Spectral gap of a quantum graph with eleven vertices and 17 wires

The wires are BC, CF, DK, EG, FG, HJ, IJ of length 1; AB, AI, BE, FI of length 2; AD, CG, DE, EH, GJ, HI of length 4. The Hamiltonian is −d²/dx², with ψ continuous and outgoing slopes that add up to zero at each vertex, so λ₁ = 0. Bound the gap λ₂. How far does it fall when a wire is cut at its midpoint?

Bounds are rounded outwards (lower ones down, upper ones up). Percentages and ratios come from the printed bounds.

Cutting DK disconnects the graph, so rearrangement compares it only with an interval of the same length 39 (Nicaise): λ₂ ≥ π²/1521 ≥ 0.00648.

From above, take ψ linear on each wire, with A = 2, B = 0, C = −1, D = 10, E = 0, F = −2, G = −2, H = −4, I = −3, J = −4, K = 11.

wire | ℓ | ∫ψ′² | ∫ψ | ∫ψ²
AB | 2 | 2 | 2 | 8/3
AD | 4 | 16 | 24 | 496/3
AI | 2 | 25/2 | −1 | 14/3
BC | 1 | 1 | −1/2 | 1/3
BE | 2 | 0 | 0 | 0
CF | 1 | 1 | −3/2 | 7/3
CG | 4 | 1/4 | −6 | 28/3
DE | 4 | 25 | 20 | 400/3
DK | 1 | 1 | 21/2 | 331/3
EG | 1 | 4 | −1 | 4/3
EH | 4 | 4 | −8 | 64/3
FG | 1 | 0 | −2 | 4
FI | 2 | 1/2 | −5 | 38/3
GJ | 4 | 1 | −12 | 112/3
HI | 4 | 1/4 | −14 | 148/3
HJ | 1 | 0 | −4 | 16
IJ | 1 | 1 | −7/2 | 37/3
all | 39 | 139/2 | −2 | 1748/3

With its mean removed, λ₂ ≤ (139/2)/(1748/3 − (−2)²/39) = 5421/45440 ≤ 0.1194.

On all such functions, ∫ψ′² − 0.117∫ψ² has the diagonal (0.938, 1.805, 2.016, 1.149, 1.571, 2.344, 2.11, 1.149, 1.899, 2.016, 0.961) and the off-diagonals −1.0195 for ℓ = 1, −0.539 for ℓ = 2 and −0.328 for ℓ = 4. Of its pivots 0.938, 1.50, 1.32, 0.998, 1.09, 1.45, −0.931, 1.26, 2.57, 1.45, 0.0049, one is negative, so these functions' gap exceeds 0.117. The rest of a general ψ vanishes at the vertices, adds its energy without a cross term, and costs at least π²/16. By Cauchy–Schwarz, 1/λ₂ ≤ 1/0.117 + 16/π², so λ₂ ≥ 0.09834. Dividing the wires into equal elements, the same two arguments give:

length | nodes | lower | upper | width/upper | time
1 | 33 | 0.1060 | 0.1072 | 1.1% | 2 ms
1/2 | 72 | 0.10618 | 0.10647 | 0.27% | 3 ms
1/4 | 150 | 0.106220 | 0.106292 | 0.068% | 10 ms
1/8 | 306 | 0.106229 | 0.106248 | 0.018% | 80 ms

On a wire of length ℓ, a solution of energy k² is fixed by its end values, which allows an exact count. The number of levels below k² is Σ⌊kℓ/π⌋ plus the number of negative Gaussian pivots of the vertex matrix with diagonal Σ cot kℓ and off-diagonals −1/sin kℓ.

Here every kℓ is below π, so only the pivots count.

k | pivots, A to K | count
0.32593 | 2.89, 4.64, 4.09, 3.02, 3.32, 4.52, −2.79, 3.88, 7.89, 4.57, 5.1×10⁻⁵ | 1
0.32594 | 2.89, 4.64, 4.09, 3.02, 3.32, 4.52, −2.79, 3.88, 7.89, 4.57, −7.6×10⁻⁵ | 2

The count alone gives 0.1062303 ≤ λ₂ ≤ 0.1062369, and its lower bound is 16 times the first one.

A cut only removes a constraint, so it cannot raise λ₂. The same count is repeated for each wire that lies on a loop.

cut | trial ψ at its vertices | new λ₂ ≥ | new λ₂ ≤ | change of midpoint
DE | 10, 0 | 0.046102 | 0.046103 | −57%
AD | 2, 10 | 0.052576 | 0.052577 | −51%
AI | 2, −3 | 0.067547 | 0.067548 | −36%
EH | 0, −4 | 0.085465 | 0.085467 | −20%
AB | 2, 0 | 0.090269 | 0.090270 | −15%
EG | 0, −2 | 0.084673 | 0.084674 | −20%
GJ | −2, −4 | 0.10040 | 0.10041 | −5.5%
BC | 0, −1 | 0.094929 | 0.094930 | −11%
CF | −1, −2 | 0.10380 | 0.10381 | −2.3%
CG | −1, −2 | 0.10613 | 0.10614 | −0.09%
FI | −2, −3 | 0.10282 | 0.10283 | −3.2%
HI | −4, −3 | 0.10457 | 0.10458 | −1.6%
IJ | −3, −4 | 0.098745 | 0.098746 | −7.0%
BE | 0, 0 | 0.10606 | 0.10607 | −0.16%
FG | −2, −2 | 0.10591 | 0.10592 | −0.30%
HJ | −4, −4 | 0.10450 | 0.10451 | −1.6%

Among these, the largest fall is 57%, for DE.